Ising model on the bcc lattice, with J₁, J₂, J₄, J₅, J₆ and h

The infinite bcc lattice consists of the integer points (x, y, z) with all three coordinates even or all odd, with metric R² = x² + y² + z². Each site has a spin σ = ±1, and H = Σ J σᵢσⱼ − Σ h σᵢ, counting each pair once, with couplings labelled by symmetry class.

class | R² | example | pairs per site
1 | 3 | (0,0,0) to (1,1,1) | 4
2 | 4 | (0,0,0) to (2,0,0) | 3
4 | 11 | (0,0,0) to (3,1,1) | 12
5 | 12 | (0,0,0) to (2,2,2) | 4
6 | 16 | (0,0,0) to (4,0,0) | 3

Bound the ground-state energy per site, E₀, for (J₁, J₂, J₄, J₅, J₆, h) = (3, 2, −1, 1, −1, 2), (12, −2, 1, 1, −1, 123), (−6, −2, 2, 3, −3, 1), (20, 17, 2, −1, −11, 112) and (3, 1, 2, 1, 1, 71).

With spatial averages M = ⟨σ⟩ and C = ⟨σᵢσⱼ⟩, the energy per site is E = 4J₁C₁ + 3J₂C₂ + 12J₄C₄ + 4J₅C₅ + 3J₆C₆ − hM. An inequality that holds in every state of a small cluster can be averaged over all the cluster's symmetry images. That makes it a linear constraint on these moments in any configuration, periodic or not. Below, a, b, c, … are the values on a cluster's sites, in order, and brackets give the classes of their pairs. Each step adds a constraint that the last optimum violates, and minimizes E again. The steps were picked from a wider search, with the final certificate known.

For (3, 2, −1, 1, −1, 2), E = −2M + 12C₁ + 6C₂ − 12C₄ + 4C₅ − 3C₆. Term by term, E ≥ −39 at the moments (M, C₁, C₂, C₄, C₅, C₆) = (1, −1, −1, 1, −1, 1).
On the pair a (0,0,0), b (2,2,2) [in class 5], L₁ = ⟨(1−a)(1−b)⟩ = 1 − 2M + C₅ ≥ 0. It was −2 at the last optimum; now linear programming gives E ≥ −37 at (0, −1, −1, 1, −1, 1).
On the triangle a (0,0,0), b (0,2,0), c (3,1,1) [ab in class 2; ac, bc in 4], ⟨(a+b−c)²⟩ = 3 + 2C₂ − 4C₄ ≥ 1, as the sum is odd, so L₂ = 1 + C₂ − 2C₄ ≥ 0. It was −2; now E ≥ −25 at (0, −1, −1, 0, −1, 1).
On (0,0,0), (1,1,1), (2,2,2) [ab, bc in 1; ac in 5], (a+b+c)² ≥ 1 gives L₃ = 1 + 2C₁ + C₅ ≥ 0. It was −2; now E ≥ −19 at (1, −1, −1, 0, 1, 1).
On (0,0,0), (1,1,1) [in class 1], L₄ = ⟨(1−a)(1−b)⟩ = 1 − 2M + C₁ ≥ 0. It was −2; now E ≥ −17 at (0, −1, −1, 0, 1, 1).
On (0,0,0), (4,0,0), (1,1,1) [ac in 1; bc in 4; ab in 6], (a−b+c)² ≥ 1 gives L₅ = 1 + C₁ − C₄ − C₆ ≥ 0. It was −1; now E ≥ −14 at (1/3, −1/3, −1, 0, −1/3, 2/3).
On (0,0,0), (2,0,0), (1,1,1) [ac, bc in 1; ab in 2], (a+b+c)² ≥ 1 gives L₆ = 1 + 2C₁ + C₂ ≥ 0. It was −2/3; now E ≥ −13 at (1/3, −1/3, −1/3, 1/3, −1/3, 1/3).
The certificate is E + 13 = L₁ + (9/2)L₂ + 3L₃ + 3L₅ + (3/2)L₆, in which no term is negative. From above, a search of periodic cells suggests σ = −1 only where x + y + z ≡ 0, 1 mod 4 (4-site cell, B32 order). Per cell 8 of 16, 12 of 12, 24 of 48, 16 of 16 and 0 of 12 pairs are antiparallel, and the moments are (0, 0, −1, 0, −1, 1), so E₀ = −13.
Relative to the ordering energy (a uniformly random configuration’s energy minus this one’s), 13, the gap went 200%, 185%, 92%, 46%, 31%, 7.7%, 0, and dropping one constraint reopens it to 7.7% (L₁), 69% (L₂), 46% (L₃), 31% (L₅) or 7.7% (L₆). The simpler choice of σ = −1 only where z ≡ 0 mod 3 (3-site cell, C11b order) has moments (1/3, −1/3, 5/9, 1/9, −1/3, 5/9), so the certificate's nonzero terms are L₂ = 4/3 and L₆ = 8/9, and it lies (9/2)·(4/3) + (3/2)·(8/9) = 22/3 above the lower bound.

For (12, −2, 1, 1, −1, 123), E = −123M + 48C₁ − 6C₂ + 12C₄ + 4C₅ − 3C₆. With L₁ to L₆, E ≥ −92 at (1, 1, 1, −1, 1, 1).
On (0,0,0), (3,1,1) [in class 4], L₇ = ⟨(1−a)(1−b)⟩ = 1 − 2M + C₄ ≥ 0. It was −2; now E ≥ −214/3 at (1/3, −1/3, 1, −1/3, −1/3, 1).
On the tetrahedron a (2,2,0), b (2,0,0), c (0,0,0), d (0,0,2) [ab, bc, cd in 2; da in 5], one of a = b, b = c, c = d, d ≠ a must fail. Their failure rates obey 3(1 − C₂)/2 + (1 + C₅)/2 ≥ 1, or L₈ = 2 − 3C₂ + C₅ ≥ 0. It was −4/3; now E ≥ −206/3 at (1/3, −1/3, 5/9, −1/3, −1/3, 1).
On the tetrahedron a (1,1,−1), b (0,2,0), c (−1,−1,1), d (2,0,2) [ab in 1; ad, bc, cd in 4; ac, bd in 5], ⟨(a+b+c+d−1)²⟩ = 5 − 8M + 2C₁ + 6C₄ + 4C₅ ≥ 1, so L₉ = 2 − 4M + C₁ + 3C₄ + 2C₅ ≥ 0. It was −4/3; now E ≥ −137/2 at (1/2, 0, 2/3, 0, 0, 1).
The certificate is E + 137/2 = (7/4)L₁ + (383/8)L₄ + (93/8)L₇ + 2L₈ + (1/8)L₉ + 3(1 − C₆). Take σ = −1 only where z ≡ 0 mod 4 (4-site cell). Per cell 8 of 16, 2 of 12, 24 of 48, 8 of 16 and 0 of 12 pairs are antiparallel, which matches the optimum, so E₀ = −137/2.
Relative to the ordering energy, 137/2, the gap went 34%, 4.1%, 0.24%, 0, and dropping one constraint reopens it to 3.6% (L₁), 131% (L₄), 23% (L₇), 2.9% (L₈) or 0.24% (L₉). For general couplings the multipliers are (2J₂ + 8J₅ + h − 8J₁ − 24J₄)/4 on L₁, (24J₁ − 2J₂ − 24J₄ − 8J₅ + h)/8 on L₄, (24J₄ + 3h − 24J₁ − 6J₂ − 24J₅)/8 on L₇, −J₂ on L₈, (8J₁ + 2J₂ + 24J₄ + 8J₅ − h)/8 on L₉ and −3J₆ on (1 − C₆). Varying J₅ alone, the proof holds for 7/8 ≤ J₅ ≤ 39/8. Below 7/8 the structure is beaten by σ = +1 everywhere, with moments (1, 1, 1, 1, 1, 1).

For (−6, −2, 2, 3, −3, 1), E = −M − 24C₁ − 6C₂ + 24C₄ + 12C₅ − 9C₆. With L₁ to L₉, E ≥ −141/2 at (−1/2, 1, 1/3, −1, −1, 1).
On the sites of L₃, (a−b+c)² ≥ 1 gives L₁₀ = 1 − 2C₁ + C₅ ≥ 0. It was −2; now E ≥ −51 at (0, 1, 1, −1, 1, 1).
On the sites of L₅, (b+c−a)² ≥ 1 gives L₁₁ = 1 − C₁ + C₄ − C₆ ≥ 0. It was −2; now E ≥ −149/4 at (−3/4, 0, 1/3, −1, −1, 0).
On (1,3,−1), (0,0,0), (3,1,1) [ab, bc in 4; ac in 5], (a+b+c)² ≥ 1 gives L₁₂ = 1 + 2C₄ + C₅ ≥ 0. It was −2; now E ≥ −33 at (0, 1, 1, −1, 1, −1).
On (−2,0,0), (0,0,0), (1,1,1) [bc in 1; ab in 2; ac in 4], (a−b+c)² ≥ 1 gives L₁₃ = 1 − C₁ − C₂ + C₄ ≥ 0. It was −2; now E ≥ −205/8 at (1/8, 1/4, 1/2, −1/4, −1/2, 1/2).
On a (0,0,0), b (2,0,0), c (0,2,0), d (−1,−1,1), e (1,1,1), f (1,1,3) [ad, ae, be, ce in 1; ab, ac, ef in 2; bc, de in a further class 3, with R² = 8; af, bd, bf, cd, cf in 4; df in 5], ⟨(b+c+d+f−a−e−1)²⟩ = 7 − 4M − 4C₁ − 6C₂ + 6C₄ + 2C₅ ≥ 1, so L₁₄ = 3 − 2M − 2C₁ − 3C₂ + 3C₄ + C₅ ≥ 0. It was −1/2; now E ≥ −203/8 at (−1/8, 1/4, 1/2, −1/4, −1/2, 1/2).
On a (1,−1,−1), b (0,0,0), c (2,0,0), d (2,2,0), e (−1,1,1), f (0,0,2), add these lines, whose means follow the arrows:
  ef − (ab + be) → −C₁
  −(bc + bf + cd) → −3C₂
  ad + af + de → 3C₄
  ae + df → 2C₅
Over 2⁶ states the least sum is −3, so L₁₅ = 3 − C₁ − 3C₂ + 3C₄ + 2C₅ ≥ 0. It was −1/2; now E ≥ −25 at (0, 1/3, 1/3, −1/3, −1/3, 1/3).
On a (2,0,−2), b (1,−1,−1), c (0,−2,0), d (0,2,0), e (−1,1,1), f (3,1,1), g (2,0,2), add:
  −(ab + bc + de + fg) → −4C₁
  af + bd + bg + ce + df + eg → 6C₄
  ac → C₅
  −(ag + cd + ef) → −3C₆
Over 2⁷ states the least sum is −4, so L₁₆ = 4 − 4C₁ + 6C₄ + C₅ − 3C₆ ≥ 0. It was −2/3; now E ≥ −116/5 at (1/5, 1/5, 7/15, −1/15, −3/5, 11/15).
The certificate is E + 116/5 = (3/10)L₁ + (49/10)L₁₀ + (1/5)L₁₄ + (9/5)L₁₅ + 3L₁₆. Take σ = −1 only where z ≡ 0, 1 mod 5 (5-site cell). Per cell 8 of 20, 4 of 15, 32 of 60, 16 of 20 and 2 of 15 pairs are antiparallel, which matches the optimum, so E₀ = −116/5.
Relative to the ordering energy, 116/5, the gap went 204%, 120%, 61%, 42%, 10%, 9.4%, 7.8%, 0, and dropping one constraint reopens it to 42% (L₁₀), 0.57% (L₁₄), 2.9% (L₁₅) or 7.8% (L₁₆). Dropping just L₁ costs nothing. For general couplings the multipliers are (8J₁ + 4J₂ − 8J₄ + 16J₅ − 8J₆ + 3h)/10 on L₁, −J₂ − 4J₄ − 2J₆ on L₈, (2J₂ + 8J₅ + 6J₆ − 16J₁ − 24J₄ − h)/10 on L₁₀, (4J₄ + 4J₆ + h − 4J₁ − 2J₂ − 8J₅)/5 on L₁₄, (4J₁ + 2J₂ + 16J₄ + 8J₅ + 6J₆ − h)/5 on L₁₅ and −J₆ on L₁₆. Varying h alone, the proof holds for 0 ≤ h ≤ 10.

For (20, 17, 2, −1, −11, 112), E = −112M + 80C₁ + 51C₂ + 24C₄ − 4C₅ − 33C₆. With L₁ to L₁₆, E ≥ −144 at (1/2, 0, −1, 0, 1, 1).
On (0,0,0), (2,0,0) [in class 2], L₁₇ = ⟨(1−a)(1−b)⟩ = 1 − 2M + C₂ ≥ 0. It was −1; now E ≥ −126 at (1/3, −1/3, −1/3, −1/3, 1, 1).
On the tetrahedron a (0,0,0), b (2,0,0), c (1,−1,1), d (1,1,1) [ac, ad, bc, bd in 1; ab, cd in 2], ⟨(a+b+c+d−1)²⟩ = 5 − 8M + 8C₁ + 4C₂ ≥ 1, so L₁₈ = 1 − 2M + 2C₁ + C₂ ≥ 0. It was −2/3; now E ≥ −93 at (1/2, 0, 0, 0, 1, 1).
On a (1,1,−1), b (0,0,0), c (2,0,0), d (0,2,0), e (−1,−1,1), f (1,1,1) [ab, ac, ad, be, bf, cf, df in 1; af, bc, bd in 2; cd, ef in 3; ce, de in 4; ae in 5], ⟨(2a+b+c+d−e+f−2)²⟩ = 13 − 20M + 16C₁ + 8C₂ − 4C₄ − 4C₅ ≥ 1, so L₁₉ = 3 − 5M + 4C₁ + 2C₂ − C₄ − C₅ ≥ 0. It was −1/2; now E ≥ −92 at (1/3, −1/3, 1/3, −1/3, 1, 1).
On a (−1,1,−1), b (1,1,−1), c (0,0,0), d (2,0,0), e (0,2,0), f (2,2,0), g (−1,1,1), k (1,1,1), l (0,0,2), add:
  −3(a + b + c + d + e + f + g + k) → −24M
  ac + ae + bc + bd + be + bf + cg + ck + dk + eg + ek + fk → 12C₁
  4cl + ab + ag + bk + cd + ce + df + ef + gk → 12C₂
  ad + af + dg + fg → 4C₄
  −4fl → −4C₅
  ak + bg + de − 3cf → 0, in class 3
Over 2⁹ states the least sum is −12, so L₂₀ = 3 − 6M + 3C₁ + 3C₂ + C₄ − C₅ ≥ 0. It was −1/3; now E ≥ −183/2 at (1/4, −1/2, 1/2, −1/2, 1, 1).
The certificate is E + 183/2 = 5L₇ + (35/2)L₁₁ + (93/2)L₁₈ + (3/2)L₂₀ + (5/2)(1 − C₅) + (31/2)(1 − C₆). Take σ = −1 only at (0,0,0), (2,0,0), (0,2,0), with periods (2,2,2), (2,−2,2), (−2,2,2) (8-site cell). Per cell 24 of 32, 6 of 24, 72 of 96, 0 of 32 and 0 of 24 pairs are antiparallel, which matches the optimum, so E₀ = −183/2.
Relative to the ordering energy, 183/2, the gap went 57%, 38%, 1.6%, 0.55%, 0, and dropping one constraint reopens it to 2.7% (L₁₁), 12% (L₁₈) or 0.55% (L₂₀). Dropping just L₇ costs nothing. As C₁ = −1/2 + (1/2)L₁₁ + (3/2)L₁₈ − (1/2)L₂₀ + (1/2)(1 − C₅) − (1/2)(1 − C₆), any configuration within ε of E₀ has −1/2 − (1/3)ε ≤ C₁ ≤ −1/2 + (1/5)ε.

For (3, 1, 2, 1, 1, 71), E = −71M + 12C₁ + 3C₂ + 24C₄ + 4C₅ + 3C₆. With L₁ to L₂₀, E ≥ −77/2 at (1/2, 0, 0, 0, 0, −1).
On (0,0,0), (4,0,0) [in class 6], L₂₁ = ⟨(1−a)(1−b)⟩ = 1 − 2M + C₆ ≥ 0. It was −1; now E ≥ −71/2 at (1/2, 0, 0, 0, 0, 0).
On a (0,0,0), b (2,0,0), c (0,2,0), d (2,2,0), e (1,−1,1), f (−1,1,1), g (1,1,1), k (3,1,1), l (1,3,1), m (0,0,2), o (2,0,2), add:
  −8(a + b + c + d + m + o) − 18(e + g + l) → −102M
  3(ae + ag + be + bg + cg + cl + dg + dl + em + eo + gm + go) → 36C₁
  6(eg + gl) + ab + ac + am + bd + bo + cd + mo → 19C₂
  3(al + bl + ce + de + lm + lo) → 18C₄
  co + dm → 2C₅
  6el + 3fk → 9C₆
  ad + ao + bc + bm + cm + do − 3(ef + ek) → 0, in class 3
Over 2¹¹ states the least sum is −42, so L₂₂ = 42 − 102M + 36C₁ + 19C₂ + 18C₄ + 2C₅ + 9C₆ ≥ 0. It was −9; now E ≥ −1295/38 at (1/2, 0, 9/19, 0, 0, 0).
On a (0,−2,0), b (−2,0,0), c (0,0,0), d (2,0,0), e (0,2,0), f (−1,−1,1), g (1,−1,1), k (−1,1,1), l (1,1,1), m (0,−2,2), o (−2,0,2), p (2,0,2), r (0,2,2), add:
  −11(a + b + d + e + m + o + p + r) − 14(f + g + k + l) → −144M
  2(af + ag + bf + bk + dg + dl + ek + el + fm + fo + gm + gp + ko + kr + lp + lr) → 32C₁
  2(fg + fk + gl + kl) → 8C₂
  2(ak + al + bg + bl + df + dk + ef + eg + fp + fr + go + gr + km + kp + lm + lo) → 32C₄
  3(ao + ap + bm + br + dm + dr + eo + ep) → 24C₅
  4(mr + op) + 3(ae + bd) → 14C₆
  2(fl + gk) − (cm + co + cp + cr) → 0, in class 3
Over 2¹³ states the least sum is −58, so L₂₃ = 29 − 72M + 16C₁ + 4C₂ + 16C₄ + 12C₅ + 7C₆ ≥ 0. It was −97/19; now E ≥ −6989/211 at (57/211, −97/211, 151/211, −97/211, 97/211, −97/211).
On a cluster of 11 sites, optimized weights (not listed), checked on all 2¹¹ states, give L₂₄ = 42 − 102M + 24C₁ + 7C₂ + 30C₄ + 14C₅ + 9C₆ ≥ 0. It was −648/211; now E ≥ −65/2 at (1/2, 0, 0, 0, 0, 1).
The certificate is E + 65/2 = (739/216)L₄ + (3317/216)L₇ + (1/72)L₉ + (85/1296)L₂₂ + (1/12)L₂₃ + (263/1296)L₂₄. Take σ = −1 only where x + y + z ≡ 0 mod 4 (4-site cell, D0₃ order). Per cell 8 of 16, 6 of 12, 24 of 48, 8 of 16 and 0 of 12 pairs are antiparallel, which matches the optimum, so E₀ = −65/2.
Relative to the ordering energy, 65/2, the gap went 18%, 9.2%, 4.9%, 1.9%, 0, and dropping one constraint reopens it to 3.8% (L₄), 23% (L₇), 0.83% (L₂₂), 0.42% (L₂₃) or 1.9% (L₂₄). Dropping just L₉ costs nothing. The simpler choice of σ = −1 only where x ≡ 0 mod 2 (2-site cell, B2 order) has moments (0, −1, 1, −1, 1, 1), so the certificate's nonzero terms are L₂₂ = 18, L₂₃ = 20 and L₂₄ = 18, and it lies (85/1296)·18 + (1/12)·20 + (263/1296)·18 = 13/2 above the lower bound.

The searches whose results were kept took 4 s.